Weighted clusters for the SU(3) Heisenberg model on the centred pyrochlore lattice, J = (0.8, 1)

SU(3) spins, each with three colours, sit on the infinite centred pyrochlore lattice (an extra site inside every tetrahedron). Its 3D cell has six sites (A1 to A4, B1, B2), and A2(0,1,0) is A2 shifted by (0,1,0) cells. Each cell's 20 bonds form two symmetry classes:
class 1, J₁ = 0.8: A1–A2, A1–A2(0,1,0), A1–A3, A1–A3(1,0,0), A1–A4, A1–A4(0,0,−1), A2–A3, A2–A3(1,−1,0), A2–A4, A2–A4(0,−1,−1), A3–A4, A3–A4(−1,0,−1) (making a connected net)
class 2, J₂ = 1: A1–B1, A1–B2, A2–B1(0,−1,0), A2–B2, A3–B1(−1,0,0), A3–B2, A4–B1(0,0,1), A4–B2 (spokes, making a connected net)
H = Σ J Pᵢⱼ counts each bond once. Pᵢⱼ swaps two sites' colours. Bound the ground-state energy per site, e.

Bounds are rounded outwards (lower ones down, upper ones up). Gaps and percentages come from the printed numbers.

Let p₁, p₂ be the means of ⟨P⟩ over each class. Then e = 1.6 p₁ + (4/3)p₂. The contents of Young diagrams with at most three rows show 4p₂ ≥ −2 on a four-arm star (B1, A1, A2(0,1,0), A3(1,0,0), A4(0,0,−1)) and 6p₁ + 4p₂ ≥ −2 on a 5-site simplex (A1, A2, A3, A4, B2). Multiplying by 1/15 and 4/15 and summing gives e ≥ −0.6667.

Any state bounds e from above. These repeat a unit along the given cell vectors, perhaps with commuting or disjoint gates on top, so that interval arithmetic can evaluate them on the infinite lattice.
optimized unit | repeated by | e ≤
six unentangled spins | (1,0,0) (0,1,0) (0,0,1) | 0.4834
two 9-site clusters | (1,0,0) (1,−2,1) (0,1,1) | −0.1318
one 10-site and one 8-site cluster joined by five 3-site gates | (1,1,3) (1,0,0) (0,1,0) | −0.2774

For Anderson's cluster bound, spread one cell's total couplings, 9.6 for p₁ and 8 for p₂, over the matching terms in a cluster, to make an operator W. Averaged over its symmetry copies, ⟨W⟩ = 6e in the ground state, so e ≥ λ/6 for its lowest eigenvalue λ. The weights can be tuned, and other terms added with weights that cancel over equivalent places, since neither changes that average. These are five of 37 clusters tried with tuned weights, each the best trade-off of bound and simplicity in its size range, except IV, picked as a weaker contrast:
I, B1 with its four neighbours: B1, A1, A2(0,1,0), A3(1,0,0), A4(0,0,−1)
II, A1 with six of its eight neighbours: A1, B1, A2(0,1,0), A3(1,0,0), A4(0,0,−1), B2, A2
III, A1 with its eight neighbours: A1, B1, B2, A2, A3, A4, A2(0,1,0), A3(1,0,0), A4(0,0,−1)
IV, B1 with its four neighbours and four further sites: B1, A1, A2(0,1,0), A3(1,0,0), A4(0,0,−1), B2, B2(1,0,0), B2(0,1,0), B2(0,0,−1)
V, A1 with its eight neighbours and one further site: A1, B1, A2(0,1,0), A3(1,0,0), A4(0,0,−1), B2, A2, A3, A4, B1(0,−1,0)

The table has certified lower bounds on e, with the number of free weights in brackets. The gap is from a row's best bound to the best trial state's energy, relative to 1.2552, that state's depth below the infinite-temperature energy 44/45.
cluster | sites | bonds by class | equal weights | tuned weights | added pair terms | added three-site terms | gap | seconds
I | 5 | 6+4 | −0.6667 | none free | none free | none free | 31% | <0.1
II | 7 | 7+6 | −0.9069 | −0.6282 (8) | −0.6080 (10) | −0.5968 (23) | 25% | 0.4
III | 9 | 12+8 | −0.6390 | −0.4965 (2) | none free | −0.4676 (4) | 15% | 0.9
IV | 9 | 6+8 | −0.7339 | −0.6008 (1) | none free | none free | 26% | 0.5
V | 10 | 12+9 | −0.6457 | −0.4964 (13) | −0.4891 (22) | not run | 17% | 4
On III, tuned weights close 39% of the gap from −0.6390, added pair terms none and added three-site terms 8.0%.

Number the sites of III from 1 to 9. Each row's terms share its weight evenly.
for | terms | equal weight | mean in a ground state of that W | tuned weight
p₁ | 1–4, 1–5, 1–6, 1–7, 1–8, 1–9 | 4.8 | −0.107 | 7.019
p₁ | 4–5, 4–6, 5–6, 7–8, 7–9, 8–9 | 4.8 | 0.000 | 2.581
p₂ | 1–2, 1–3 | 2 | 0.322 | 3.225
p₂ | 2–7, 2–8, 2–9, 3–4, 3–5, 3–6 | 6 | −0.660 | 4.775
Equal weights let p₂ be −0.660 on 2–7 but 0.322 on the equivalent 1–2. Tuning gives these two terms the weights 0.80 and 1.6, and both means become −0.372 in a mixture of the tuned W's lowest states. For the Young diagrams [4,3,2], [3,3,3], [4,4,1], [5,2,2], [5,3,1], W's lowest levels are −2.9787, −2.9784, −2.6305, −2.5744, −2.1757, and no other sector goes below the least of them. With these rounded weights, interval Cholesky factorization proves W ≥ −2.9787, so e ≥ −0.4965.

The best lower bound is the table's entry for III with added three-site terms, whose certificate isn't printed. So −0.4676 ≤ e ≤ −0.2774, which is 0.7608 to 0.9510 below the unentangled state's 0.4834.
uncertified mean | optimum of cluster III | best trial state | difference × coefficient in e
p₁ | 0.0524 | 0.1116 | 0.0947
p₂ | −0.4136 | −0.3420 | 0.0955
The last column adds up to 0.1902, which is cluster III's gap.

Retuning cluster III, without added terms, at other values of J₁ gives these bounds, beside its uncertified means:
J₁ | e ≥ | p₁ | p₂
0.2 | −0.6029 | 0.13 | −0.49
0.4 | −0.5531 | 0.12 | −0.49
0.6 | −0.5074 | 0.08 | −0.45
1 | −0.5011 | −0.04 | −0.32
1.2 | −0.5334 | −0.15 | −0.14
1.6 | −0.6885 | −0.21 | −0.01
Used as a trial state at another J₁, the original ground state has energy e + (2p₁)(J₁ − 0.8), which can't be below that row's bound. Since e ≤ −0.2774, J₁ = 1.6 gives p₁ ≥ (−0.6885 + 0.2774)/1.6 ≥ −0.257 and J₁ = 0.2 gives p₁ ≤ (−0.6029 + 0.2774)/(−1.2) ≤ 0.272.